Effective mass along ∇z from the ground state's density, in a body-centred tetragonal lattice with space group I4₁/a

In the infinite continuum, H = −∇² + (∇²√ρ)/√ρ has ground state √ρ, where

ρ = 1 + 0.25 C₁ + 0.4 C₂
C₁ = cos x cos z + sin y sin z
C₂ = sin(2x + y) sin z − cos(x − 2y) cos z

The coordinates are the phases of the reciprocal basis vectors, in which ∇² = ∂x² + ∂y² + 1.5∂z². For small k along ∇z the lowest band is φ|k|². Bound φ = m/m*, which is also a mean-field condensate's superfluid fraction at this density.

Bounds are rounded outwards (lower ones down, upper ones up). Percentages come from the printed numbers.

For periodic u, the state √ρ exp(iκ(z + u)) has energy κ²J, where J = ⟨ρ|∇(z + u)|²⟩ is a mean over the cell. The best u is exact to order κ², so φ = min J/1.5. Subdividing the cell proves 0.08 ≤ ρ ≤ 1.92, so φ ≥ 0.08. By Cauchy–Schwarz, any conserved current also gives a lower bound. A uniform one gives φ ≥ 1/⟨1/ρ⟩ ≥ 0.84, and straight streamlines (Leggett) the mean of each line's harmonic mean, φ ≥ 0.87. At fixed z, ρ averages to 1, so no u(z) improves on φ ≤ 1.

Any u has a residual r = ∇·ρ∇(z + u), and correcting it would lower J by exactly ⟨r (−∇·ρ∇)⁻¹ r⟩. Replacing ρ there by its extremes puts the minimum between J − R/0.08 and J − R/1.92, where R = ⟨r (−∇²)⁻¹ r⟩. These ten waves are needed, with −∇²f = tf:

wave | t | mean square
f₁ = cos x sin z − sin y cos z | 2.5 | 1/2
f₂ = sin(2x + y) cos z + cos(x − 2y) sin z | 6.5 | 1/2
f₃ = sin x cos y | 2 | 1/4
f₄ = cos x sin y cos 2z | 8 | 1/8
f₅ = sin(3x + y) − sin(x − 3y) | 10 | 1
f₆ = cos 2x sin 2z + cos 2y sin 2z | 10 | 1/2
f₇ = sin 2x sin 2y sin 2z | 14 | 1/8
f₈ = sin(3x + y) cos 2z + sin(x − 3y) cos 2z | 16 | 1/2
f₉ = sin(3x − y) cos 2z + sin(x + 3y) cos 2z | 16 | 1/2
f₁₀ = cos(4x + 2y) sin 2z + cos(2x − 4y) sin 2z | 26 | 1/2

∇z·∇C₁ = −1.5 f₁ and ∇z·∇C₂ = 1.5 f₂. So u = 0 has r = −0.375 f₁ + 0.6 f₂ and R = 0.375²×(1/2)/2.5 + 0.6²×(1/2)/6.5 ≈ 0.05582, giving 0.534 ≤ φ ≤ 0.981, which gains nothing from below. Next vary u in f₁ and f₂.

−∇·(C₁∇f₁) = −4 f₄ + (5/4) f₆
−∇·(C₂∇f₁) = −(1/2) f₃ − f₄ + (3/4) f₅ − (3/4) f₆ − (5/2) f₇ − (3/2) f₈
−∇·(C₁∇f₂) = (3/2) f₃ + 3 f₄ + (7/4) f₅ + (7/4) f₆ + (9/2) f₇ + (5/2) f₈
−∇·(C₂∇f₂) = −4 f₉ − (13/4) f₁₀

With coefficients c₁ and c₂, J = 1.5 + 0.375 c₁ − 0.6 c₂ + 1.25 c₁² + 3.25 c₂². Near its minimum, u = −0.15 f₁ + 0.09 f₂ has J ≈ 1.4442 and
r = 0.015 f₂ − 0.06375 f₃ − 0.2775 f₄ + 0.005625 f₅ − 0.0375 f₆ − 0.25125 f₇ − 0.14625 f₈ + 0.144 f₉ + 0.117 f₁₀.
Then R ≈ 0.00395 (its largest parts being 30% from f₄, 17% from f₈ and 16% from f₉), so 0.929 ≤ φ ≤ 0.962. The best u has the symmetry of ∇z·∇ρ, and all such waves up to a cutoff give:

symmetrized waves in u | J/1.5 ≤ | φ ≥ | φ ≤ | width/(1 − φ) | time
4 with t ≤ 6.5 | 0.963 | 0.932 | 0.962 | 74% | 1 ms
9 with t ≤ 10.5 | 0.962 | 0.940 | 0.961 | 52% | 0.6 ms
20 with t ≤ 18.5 | 0.9600 | 0.9548 | 0.9598 | 12% | 0.8 ms
46 with t ≤ 34 | 0.9595 | 0.9584 | 0.9595 | 2.7% | 1 ms
102 with t ≤ 60 | 0.95938 | 0.95922 | 0.95937 | 0.37% | 7 ms
226 with t ≤ 102.5 | 0.959352 | 0.959332 | 0.959351 | 0.047% | 15 ms
507 with t ≤ 176 | 0.9593488 | 0.9593473 | 0.9593487 | 0.0034% | 35 ms

So 1.0423738 ≤ m*/m ≤ 1.0423754. Second order in ρ − 1 gives 1 − 0.05582/1.5, which is provably too high, by about 8.5% of 1 − φ. Along ∇x, φ lies in [0.9599, 0.9600], so that direction is lighter.

Changing the modulation gives:

ρ | second order | certified φ
1 + 0.125 C₁ + 0.2 C₂ | 0.9907 | [0.9905, 0.9906]
1 + 0.4 C₂ | 0.9815 | [0.9808, 0.9809]
1 + 0.25 C₁ | 0.9813 | [0.9809, 0.9810]